Choosing moments to bound the energy of a seven-site piece of the triangular lattice in the Hubbard model

The sites, with one orbital each, lie on a triangular grid:

   1   2
 3   4   5   6
           7

The 10 nearest-neighbour bonds are 1–2, 3–4–5–6–7, 1–3, 1–4, 2–4, 2–5 and 5–7. The Hamiltonian is H = −Σ tᵢⱼhᵢⱼ + U Σ nᵢ↑nᵢ↓, where hᵢⱼ = Σσ (c†ᵢσ cⱼσ + h.c.) hops along a bond. The hopping tᵢⱼ is 0.3 on 1–2, and 1 on the other bonds, with U = 4.

E₀ is the lowest energy of this finite lattice model with six electrons. Which of 10 families of constraints raise a lower bound on it most cheaply?

Bounds are rounded outwards (lower ones down, upper ones up). Unless stated otherwise, gaps and percentages come from the printed numbers.

The one-electron levels are −2.883, −1.738, −0.398, 0.950, 1, 1.330 and 1.738, so six free electrons close a shell below a gap of 1.348, at a total of −10.04. With the interaction, the best determinant found, which breaks spin symmetry with |n↑ − n↓| up to 0.69, gives E₀ ≤ −5.283356, and a Lanczos vector of spin 0 over 1225 determinants gives E₀ ≤ −6.502764. Their difference, 1.219408, serves as the correlation energy.

A ground state makes the matrix ⟨A†B⟩ positive semidefinite for A, B in any list of operators, and has ⟨A†(Σnᵢ − 6)⟩ = 0, so the least ⟨H⟩ under these conditions is a lower bound. The first list has 1, cᵢσ, nᵢ, nᵢ↑nᵢ↓, cᵢ↑cᵢ↓, the spins Sᵢ and their adjoints. Averaging over spin rotations and the symmetry (6↔7) leaves 123 unknown moments, and the bound is −10.028590. No state has the optimal moments found. They make site 2 empty, single and double with probabilities p₀ = 0.000, p₁ = 1.000 and p₂ = 0.000, for which Cauchy–Schwarz limits √(⟨h₁₂⟩² + ⟨h₂₄⟩² + ⟨h₂₅⟩²) to √(8p₁)(√p₀ + √p₂) = 0.00, yet they have √(0.227² + 1.230² + 1.246²) = 1.77.

At site 1 the equations of motion are
  [c₁↑, H] = −0.3c₂↑ − c₃↑ − c₄↑ + 4n₁↓c₁↑,
  [n₁↓c₁↑, H] = 4n₁↓c₁↑ − 0.3(n₁↓c₂↑ − S⁻₁c₂↓ + c†₂↓c₁↑c₁↓) − (n₁↓c₃↑ − S⁻₁c₃↓ + c†₃↓c₁↑c₁↓) − (n₁↓c₄↑ − S⁻₁c₄↓ + c†₄↓c₁↑c₁↓).
They suggest some of these 10 candidates, each taken together with adjoints, spin-rotated images and i ↔ j:
- Hubbard operators: nᵢ↓cᵢ↑ on the 7 sites
- hops: Σσ c†ᵢσ cⱼσ on the 10 bonds
- spin-flip hops: c†ᵢ↑cⱼ↓ on the 10 bonds
- spin-dressed electrons: Sᶻᵢcⱼ↑ + S⁻ᵢcⱼ↓ on the 10 bonds
- pair-dressed holes: c†ⱼ↓cᵢ↑cᵢ↓ on the 10 bonds
- spin-3/2 operators: S⁺ᵢcⱼ↓ on the 10 bonds
- exchange operators: Sᵢ·Sⱼ on the 10 bonds
- distant spin dressings: Sᶻᵢcₖ↑ + S⁻ᵢcₖ↓ on the 7 pairs i, k two bonds apart
- distant pair dressings: c†ₖ↓cᵢ↑cᵢ↓ on the 7 pairs i, k two bonds apart
- three-site density matrices: ρ ⪰ 0 on the 13 connected triples

Each round tries every candidate left. The table gives the share of the remaining gap that it closes, and in brackets the moments that it adds. Of those that close at least 2% and a third of the round's largest share, the best per added moment is kept. A row ends when its family is kept. We stop after six rounds. Figures for sets whose bounds aren't printed use unrounded values.

candidate | round 1 | round 2 | round 3 | round 4 | round 5 | round 6
Hubbard operators | 88% (47)
hops | 54% (160) | 1% (143) | 3% (121) | 6% (102) | 1% (52) | 1% (52)
spin-flip hops | 10% (122) | 0% (105) | 3% (80) | 0.3% (70) | 1% (34) | 0% (34)
spin-dressed electrons | 0% (213) | 74% (237)
pair-dressed holes | 58% (187) | 7% (241) | 23% (353) | 30% (408) | 50% (277)
spin-3/2 operators | 0% (183) | 0% (165) | 13% (54) | 12% (18) | 5% (18) | 2% (18)
exchange operators | 0% (102) | 0% (102) | 0.3% (91) | 0.5% (72) | 0.3% (40) | 0% (40)
distant spin dressings | 0% (105) | 20% (134) | 26% (223)
distant pair dressings | 3% (96) | 9% (130) | 6% (230) | 4% (268) | 14% (226) | 13% (235)
three-site density matrices | 88% (763) | 73% (722) | 54% (591) | 53% (563)

round | added | moments | largest block | seconds for the kept set | E₀ ≥ | gap/correlation energy
1 | Hubbard operators | 170 | 12 | 0.04 | −6.914929 | 34%
2 | spin-dressed electrons | 407 | 29 | 0.2 | −6.607941 | 8.6%
3 | distant spin dressings | 630 | 39 | 0.3 | −6.580669 | 6.4%
4 | three-site density matrices | 1193 | 39 | 1.7 | −6.539117 | 3.0%
5 | pair-dressed holes | 1470 | 56 | 1.9 | −6.520824 | 1.5%
6 | distant pair dressings | 1705 | 66 | 2.8 | −6.518389 | 1.3%

The spin-dressed electrons work together with the Hubbard operators: they raise the bound by under 0.001 in round 1, but by 0.306988 in round 2. Once the Hubbard operators are in, the gain from three-site density matrices falls from 3.117 to 0.300. Leaving one family out of the final set multiplies its gap by 5.7 (Hubbard operators), 2.7 (spin-dressed electrons), 1.48 (distant spin dressings), 2.7 (three-site density matrices), 2.00 (pair-dressed holes) and 1.16 (distant pair dressings).

Here are some uncertified moments of the optima found, beside the symmetry-averaged trial state's. Spin correlations are left out where the energy needn't fix them yet.

moment | round 1 | round 2 | round 6 | trial state
⟨n₁⟩ | 0.863 | 0.869 | 0.871 | 0.873
⟨n₂⟩ | 0.906 | 0.895 | 0.896 | 0.895
⟨n₃⟩ | 0.877 | 0.887 | 0.890 | 0.890
⟨n₄⟩ | 0.782 | 0.787 | 0.785 | 0.784
⟨n₅⟩ | 0.800 | 0.819 | 0.815 | 0.812
⟨n₁↑n₁↓⟩ | 0.057 | 0.063 | 0.065 | 0.066
⟨n₂↑n₂↓⟩ | 0.054 | 0.077 | 0.086 | 0.088
⟨n₃↑n₃↓⟩ | 0.060 | 0.068 | 0.069 | 0.070
⟨n₄↑n₄↓⟩ | 0.075 | 0.080 | 0.084 | 0.085
⟨n₅↑n₅↓⟩ | 0.079 | 0.089 | 0.093 | 0.094
⟨h₁₂⟩ | 0.078 | −0.111 | −0.159 | −0.176
⟨h₁₃⟩ | 1.226 | 1.309 | 1.350 | 1.360
⟨h₁₄⟩ | 0.898 | 0.816 | 0.786 | 0.780
⟨h₂₄⟩ | 0.982 | 1.097 | 1.118 | 1.124
⟨h₂₅⟩ | 0.970 | 1.073 | 1.091 | 1.097
⟨S₁·S₂⟩ | – | −0.032 | −0.004 | −0.001
⟨S₁·S₃⟩ | – | −0.452 | −0.468 | −0.472
⟨S₁·S₄⟩ | – | −0.110 | −0.093 | −0.090
⟨S₂·S₄⟩ | – | −0.244 | −0.245 | −0.246

The mean occupations per one-electron orbital, each rounded on its own, are:

level | round 1 | round 2 | round 6 | trial state
−2.883 | 1.952 | 1.896 | 1.892 | 1.891
−1.738 | 1.893 | 1.829 | 1.821 | 1.821
−0.398 | 1.441 | 1.665 | 1.704 | 1.712
0.950 | 0.304 | 0.246 | 0.210 | 0.205
1.000 | 0.262 | 0.206 | 0.188 | 0.185
1.330 | 0.120 | 0.114 | 0.141 | 0.142
1.738 | 0.028 | 0.044 | 0.045 | 0.043

With the multipliers checked in interval arithmetic, the families kept give −6.518389 ≤ E₀ ≤ −6.502764. For other values of U, here is the bracket with the first list and Hubbard operators, and the share of it that one more family closes.

U | −8 | −2 | 1 | 2 | 8 | 16
E₀ ≤ | −26.939 | −13.121 | −8.847 | −7.880 | −5.081 | −4.047
E₀ ≥ | −27.605 | −13.316 | −8.903 | −8.062 | −5.639 | −4.591
hops | 0% | 0% | 0% | 0% | 2% | 5%
spin-flip hops | 0% | 0% | 0% | 0% | 0% | 0%
spin-dressed electrons | 16% | 50% | 79% | 79% | 70% | 70%
pair-dressed holes | 25% | 30% | 18% | 12% | 6% | 11%
spin-3/2 operators | 0% | 0% | 0% | 0% | 0% | 0%
exchange operators | 0% | 0% | 0% | 0% | 0% | 0%
distant spin dressings | 2% | 12% | 19% | 19% | 26% | 34%
distant pair dressings | 7% | 17% | 14% | 12% | 8% | 8%
three-site density matrices | 52% | 62% | 73% | 74% | 71% | 74%